Binary alloy on the hcp lattice, with V₁, V₁′ and W

The infinite hcp lattice consists of the integer points (x, y, z) with x − y ≡ 0 mod 3 for even z and x − y ≡ 1 mod 3 for odd z, with metric R² = x² + xy + y² + 2z². Each site has an occupation n = 0 or 1, and H = Σ V nᵢnⱼ + Σ W nᵢnⱼnₖ, counting each pair once, with couplings labelled by symmetry class. A solute atom has n = 1, and a host atom n = 0. W acts on every image of the right triangle (0,0,0), (1,1,0), (0,2,1) (12 per site).

class | R² | example | pairs per site
1 | 3 | (0,0,0) to (1,1,0), Δz = 0 | 3
1′ | 3 | (0,0,0) to (1,0,1), Δz = ±1 | 3

Bound the least energy per site E₀ at each concentration θ from 0 to 1, for (V₁, V₁′, W) = (5, 4, −1), (−3, −3, 1), (8, 7, 1), (5, 3, 1) and (5, 5, 1).

With spatial averages θ = ⟨n⟩, P = ⟨nᵢnⱼ⟩ and T = ⟨nᵢnⱼnₖ⟩, the energy per site is E = 3V₁P₁ + 3V₁′P₁′ + 12WT. An inequality that holds in every state of a small cluster can be averaged over all the cluster's symmetry images. That makes it a linear constraint on these moments in any configuration, periodic or not. Below, a, b, c, … are the values on a cluster's sites, in order, and brackets give the classes of their pairs. Coexisting domains of two structures attain the chord between their points (θ, E). Kanamori's method proves a chord to be E₀ by writing E minus the chord as a sum of nonnegative terms.

For (5, 4, −1), E = 15P₁ + 12P₁′ − 12T. A search of periodic cells suggests these structures, with moments (θ, P₁, P₁′, T):
I: the pure host; (0, 0, 0, 0); E = 0
II: solute atoms only at (0,0,0), (0,2,1), with periods (0,0,2), (2,2,0), (−2,4,0) (8-site cell, D0₁₉ order); (1/4, 0, 0, 0); E = 0
III: solute atoms only where x + y ≡ 0 mod 2 (4-site cell, B19 order); (1/2, 1/6, 1/6, 1/6); E = 5/2
IV: host atoms only at (0,0,0), (0,2,1), with periods (0,0,2), (2,2,0), (−2,4,0) (8-site cell, D0₁₉ order); (3/4, 1/2, 1/2, 1/2); E = 15/2
V: the pure solute; (1, 1, 1, 1); E = 15

On the right triangle a (0,0,0), b (1,1,0), c (0,2,1) [bc in class 1′; abc in T], L₁ = ⟨bc(1−a)⟩ = P₁′ − T ≥ 0.
Chord I–II is exact, as E = 12L₁ + 15P₁ ≥ 0.
On the right triangle a (0,0,0), b (1,1,0), c (0,2,1) [ab in class 1; abc in T], L₂ = ⟨ab(1−c)⟩ = P₁ − T ≥ 0.
On the regular tetrahedron a (2,−1,0), b (0,0,0), c (1,1,0), d (1,0,1) [ab, ac, bc in class 1; ad, bd, cd in 1′], the integer N = a+b+c+d has ⟨N⟩ = 4θ and ⟨N²⟩ = 4θ + 6P₁ + 6P₁′, so (N−1)(N−2) ≥ 0 gives L₃ = 1 − 4θ + 3P₁ + 3P₁′ ≥ 0.
Chord II–III is exact, as E − (10θ − 5/2) = (9/2)L₁ + (15/2)L₂ + (5/2)L₃ ≥ 0.
On the sites of L₃, N = a+b+c+d has ⟨N⟩ = 4θ and ⟨N²⟩ = 4θ + 6P₁ + 6P₁′, so (N−2)(N−3) ≥ 0 gives L₄ = 3 − 8θ + 3P₁ + 3P₁′ ≥ 0.
Chord III–IV is exact, as E − (20θ − 15/2) = (9/2)L₁ + (15/2)L₂ + (5/2)L₄ ≥ 0.
On (0,0,0), (1,1,0) [in class 1], L₅ = ⟨(1−a)(1−b)⟩ = 1 − 2θ + P₁ ≥ 0.
Chord IV–V is exact, as E − (30θ − 15) = 12L₁ + 15L₅ ≥ 0.

The formation energies E − 15θ are −15/4 (II), −5 (III) and −15/4 (IV). A linear program at fixed θ also bounds E₀, starting from the range that the one-site moment leaves each term alone (Fréchet's inequalities). The table gives its bound at the θ of II, III and IV as larger clusters are admitted, and the worst gap there, relative to the 11/4 by which III beats a random arrangement with the same θ, which has E = 21/4.

θ | 1/4 | 1/2 | 3/4 | gap
each term alone (Fréchet) | −3 | −6 | 9/2 | 309%
plus L on ≤ 3 sites | 0 | 0 | 15/2 | 91%
plus L on ≤ 4 sites | 0 | 5/2 | 15/2 | 0

For (−3, −3, 1), E = −9P₁ − 9P₁′ + 12T. The candidates are:
I: θ = 0, E = 0
VI: solute atoms only where z ≡ 1 mod 2 (2-site cell, space group P-6m2); (1/2, 1/2, 0, 0); E = −9/2
VII: host atoms only where 2x + 3z ≡ 0, 2 mod 6 (6-site cell, space group P-62m); (2/3, 1/2, 1/3, 1/6); E = −11/2
VIII: host atoms only where 2x + 3z ≡ 0 mod 6 (6-site cell, space group P-62m); (5/6, 2/3, 2/3, 1/2); E = −6
V: θ = 1, E = −6

On (0,0,0), (1,1,0), (0,2,1) [ab in 1; bc in 1′; abc in T], L₆ = ⟨b(1−a)(1−c)⟩ = θ − P₁ − P₁′ + T ≥ 0.
Chord I–VI is exact, as E + 9θ = 9L₆ + 3T ≥ 0.
On the square a (0,0,0), b (1,1,0), c (−1,1,1), d (0,2,1), add these lines, whose means follow the arrows:
  −(a + b + c + d) → −4θ
  abc + abd + acd + bcd → 4T
Over 2⁴ states the least sum is −2, so L₇ = 1 − 2θ + 2T ≥ 0.
Chord VI–VII is exact, as E − (−6θ − 3/2) = 9L₆ + (3/2)L₇ ≥ 0.
On the regular octahedron a (0,0,0), b (1,1,0), c (−1,2,0), d (1,0,1), e (−1,1,1), f (0,2,1), add:
  −10(a + b + c + d + e + f) → −60θ
  2(ab + ac + bc + de + df + ef) → 12P₁
  2(ad + ae + bd + bf + ce + cf) → 12P₁′
  abe + abf + acd + acf + adf + aef + bcd + bce + bde + bef + cde + cdf → 12T
Over 2⁶ states the least sum is −28, so L₈ = 7 − 15θ + 3P₁ + 3P₁′ + 3T ≥ 0.
Chord VII–VIII is exact, as E − (−3θ − 7/2) = (21/2)L₆ + (1/2)L₈ ≥ 0.
On (0,0,0), (1,0,1) [in class 1′], L₉ = ⟨(1−a)(1−b)⟩ = 1 − 2θ + P₁′ ≥ 0.
Chord VIII–V is exact, as E + 6 = 3L₅ + 12L₆ + 3L₉ ≥ 0.
The formation energies E + 6θ are −3/2 (VI), −3/2 (VII) and −1 (VIII). At θ = 1/2 the linear program's bound, with Fréchet's inequalities always kept, drops from −9/2 to −9 without L₆. No other single L matters there.

For (8, 7, 1), E = 24P₁ + 21P₁′ + 12T. The candidates are:
I: θ = 0, E = 0
II: θ = 1/4, E = 0
IX: solute atoms only where y ≡ 0 mod 3 (6-site cell, space group Cmcm); (1/3, 0, 1/9, 0); E = 7/3
X: solute atoms only where y + 2z ≡ 0, 1 mod 4 (8-site cell, space group Pnma); (1/2, 1/6, 1/6, 1/12); E = 17/2
XI: host atoms only where x + y ≡ 0 mod 3 (6-site cell, space group Cmcm); (2/3, 1/3, 4/9, 2/9); E = 20
XII: host atoms only where y + 2z ≡ 0 mod 4 (8-site cell, space group Pmmn); (3/4, 1/2, 1/2, 5/12); E = 55/2
VIII: θ = 5/6, E = 36
V: θ = 1, E = 57

Chord I–II is exact, as E = 24P₁ + 21P₁′ + 12T ≥ 0.
Chord II–IX is exact, as E − (28θ − 7) = 7L₃ + 3P₁ + 12T ≥ 0.
On a (0,0,0), b (1,1,0), c (−1,2,0), d (0,3,0), e (1,0,1), f (−1,1,1), g (2,1,1), k (0,2,1), add:
  −3(a + f) − 4(d + g) − 6(c + e) − 9(b + k) → −44θ
  4(bd + cd + eg + gk) + 3(bc + ek) + 2(ab + fk) + ac + ef → 28P₁
  6bk + 4(bg + dk) + 3(be + ck) + 2af + ae + cf → 24P₁′
  3(bce + cek) + 2(ack + aek + bcf + bef) + abk + ace + bfk + cef − (abf + afk) → 16T
Over 2⁸ states the least sum is −12, so L₁₀ = 3 − 11θ + 7P₁ + 6P₁′ + 4T ≥ 0.
Chord IX–X is exact, as E − (37θ − 10) = L₃ + 3L₁₀ ≥ 0.
On (0,0,0), (1,1,0), (−1,2,0) [all pairs in class 1], (a+b+c−1)(a+b+c−2) ≥ 0 gives L₁₁ = 1 − 3θ + 3P₁ ≥ 0.
On the sites of L₈, add:
  −7(a + b + c + d + e + f) → −42θ
  2(ab + ac + bc + de + df + ef) → 12P₁
  2(ad + ae + bd + bf + ce + cf) → 12P₁′
  abe + abf + acd + acf + adf + aef + bcd + bce + bde + bef + cde + cdf → 12T
Over 2⁶ states the least sum is −16, so L₁₂ = 8 − 21θ + 6P₁ + 6P₁′ + 6T ≥ 0.
Chord X–XI is exact, as E − (69θ − 26) = 3L₄ + L₁₁ + 2L₁₂ ≥ 0.
Chord XI–XII is exact, as E − (90θ − 40) = 3L₄ + 3L₅ + 4L₈ ≥ 0.
Chord XII–VIII is exact, as E − (102θ − 49) = 12L₅ + 4L₈ + 9L₉ ≥ 0.
Chord VIII–V is exact, as E − (126θ − 69) = 36L₅ + 12L₆ + 33L₉ ≥ 0.
The formation energies E − 57θ are −57/4 (II), −50/3 (IX), −20 (X), −18 (XI), −61/4 (XII) and −23/2 (VIII).

For (5, 3, 1), E = 15P₁ + 9P₁′ + 12T. The candidates are:
I: θ = 0, E = 0
II: θ = 1/4, E = 0
IX: θ = 1/3, E = 1
X: θ = 1/2, E = 5
XI: θ = 2/3, E = 35/3
XIII: host atoms only at (0,0,0), (1,3,1), with periods (0,0,2), (2,2,0), (−2,4,0) (8-site cell, space group Cmcm); (3/4, 1/2, 7/12, 1/3); E = 67/4
VIII: θ = 5/6, E = 22
V: θ = 1, E = 36

Chord I–II is exact, as E = 15P₁ + 9P₁′ + 12T ≥ 0.
Chord II–IX is exact, as E − (12θ − 3) = 3L₃ + 6P₁ + 12T ≥ 0.
On a (0,0,0), b (1,1,0), c (−1,2,0), d (2,2,0), e (0,3,0), f (1,0,1), g (−1,1,1), k (2,1,1), l (0,2,1), m (1,3,1), add:
  −3(a + d + g + m) − 6(c + e + f + k) − 10(b + l) → −56θ
  4(ce + fk) + 3(bc + be + fl + kl) + 2(ab + bd + gl + lm) + ac + de + fg + km → 32P₁
  4bl + 3(bf + bk + cl + el) + 2(ag + dm) + af + cg + dk + em → 24P₁′
  3(bcf + bek + cfl + ekl) + 2(acl + afl + bcg + bem + bfg + bkm + del + dkl) + abl + acf + bdl + bgl + blm + cfg + dek + ekm − (abg + agl + bdm + dlm) → 32T
Over 2¹⁰ states the least sum is −16, so L₁₃ = 2 − 7θ + 4P₁ + 3P₁′ + 4T ≥ 0.
Chord IX–X is exact, as E − (24θ − 7) = L₁₁ + 3L₁₃ ≥ 0.
On a (2,−1,0), b (0,0,0), c (3,0,0), d (1,1,0), e (−1,2,0), f (2,2,0), g (0,3,0), k (3,−1,1), l (1,0,1), m (−1,1,1), o (2,1,1), p (0,2,1), r (1,3,1), add:
  −2(a + b + c + e + f + g) − 3(k + m + r) − 4(l + o + p) − 5d → −38θ
  ac + ad + bd + be + cd + de + df + dg + fg + kl + ko + lm + lo + lp + mp + op + or + pr → 18P₁
  ak + bm + ck + em + fr + gr → 6P₁′
  alo + blp + clo + dkl + dko + dlm + dmp + dor + dpr + elp + fop + gop → 12T
Over 2¹³ states the least sum is −14, so L₁₄ = 7 − 19θ + 9P₁ + 3P₁′ + 6T ≥ 0.
Chord X–XI is exact, as E − (40θ − 15) = L₁₂ + L₁₄ ≥ 0.
On the sites of L₃, N = a+b+c−d has ⟨N⟩ = 2θ and ⟨N²⟩ = 4θ + 6P₁ − 6P₁′, so (N−1)(N−2) ≥ 0 gives L₁₅ = 1 − θ + 3P₁ − 3P₁′ ≥ 0.
Chord XI–XIII is exact, as E − (61θ − 29) = 4L₈ + L₁₅ ≥ 0.
Chord XIII–VIII is exact, as E − (63θ − 61/2) = 6L₅ + (3/2)L₆ + (7/2)L₈ ≥ 0.
Chord VIII–V is exact, as E − (84θ − 48) = 27L₅ + 12L₆ + 21L₉ ≥ 0.
The formation energies E − 36θ are −9 (II), −11 (IX), −13 (X), −37/3 (XI), −41/4 (XIII) and −8 (VIII).

For (5, 5, 1), E = 15P₁ + 15P₁′ + 12T. The candidates are:
I: θ = 0, E = 0
II: θ = 1/4, E = 0
XIV: solute atoms only where 4x − y ≡ 0, 3, 7, 10, 16, 18 mod 24 (16-site cell, space group Cmcm); (3/8, 1/8, 1/24, 0); E = 5/2
XV: solute atoms only at (2,−1,0), (0,0,0), (0,3,0), (1,4,0), (0,−1,1), (4,0,1), (2,1,1), (0,2,1), with periods (0,0,2), (3,3,0), (−3,6,0) (18-site cell, space group Cmcm); (4/9, 5/27, 2/27, 1/27); E = 13/3
X: θ = 1/2, E = 6
XI: θ = 2/3, E = 43/3
XII: θ = 3/4, E = 20
VIII: θ = 5/6, E = 26
V: θ = 1, E = 42

Chord I–II is exact, as E = 15P₁ + 15P₁′ + 12T ≥ 0.
Chord II–XIV is exact, as E − (20θ − 5) = 5L₃ + 12T ≥ 0.
On the sites of L₁₄, add:
  −6(k + m + r) − 9(a + b + c + e + f + g) − 16(d + l + o + p) → −136θ
  6(ab + cf + eg) + 4(lo + lp + op) + 3(ad + bd + cd + de + df + dg + kl + ko + lm + mp + or + pr) → 66P₁
  6(al + bl + co + ep + fo + gp) + 4(dl + do + dp) + 3(ak + bm + ck + em + fr + gr) → 66P₁′
  3(acl + aco + adk + ado + alo + bdm + bdp + bel + bep + blp + cdk + cdl + clo + del + dem + dfp + dfr + dgo + dgr + dkl + dko + dlm + dmp + dor + dpr + elp + fgo + fgp + fop + gop) → 90T
Over 2¹³ states the least sum is −40, so L₁₆ = 20 − 68θ + 33P₁ + 33P₁′ + 45T ≥ 0.
Chord XIV–XV is exact, as E − ((132/5)θ − 37/5) = (31/15)L₃ + (4/15)L₁₆ ≥ 0.
On a (0,0,0), b (1,1,0), c (−1,2,0), d (1,0,1), e (0,2,1), add:
  −(a + c + d + e) − 2b → −6θ
  ab + bc → 2P₁
  bd + be → 2P₁′
  acd + ace + ade + cde → 4T
Over 2⁵ states the least sum is −2, so L₁₇ = 1 − 3θ + P₁ + P₁′ + 2T ≥ 0.
Chord XV–X is exact, as E − (30θ − 9) = 3L₃ + 6L₁₇ ≥ 0.
Chord X–XI is exact, as E − (50θ − 19) = L₄ + 2L₁₂ ≥ 0.
Chord XI–XII is exact, as E − (68θ − 31) = L₄ + 4L₈ ≥ 0.
Chord XII–VIII is exact, as E − (72θ − 34) = 3L₅ + 4L₈ + 3L₉ ≥ 0.
Chord VIII–V is exact, as E − (96θ − 54) = 27L₅ + 12L₆ + 27L₉ ≥ 0.
The formation energies E − 42θ are −21/2 (II), −53/4 (XIV), −43/3 (XV), −15 (X), −41/3 (XI), −23/2 (XII) and −9 (VIII).

The searches whose results were kept took 4 s.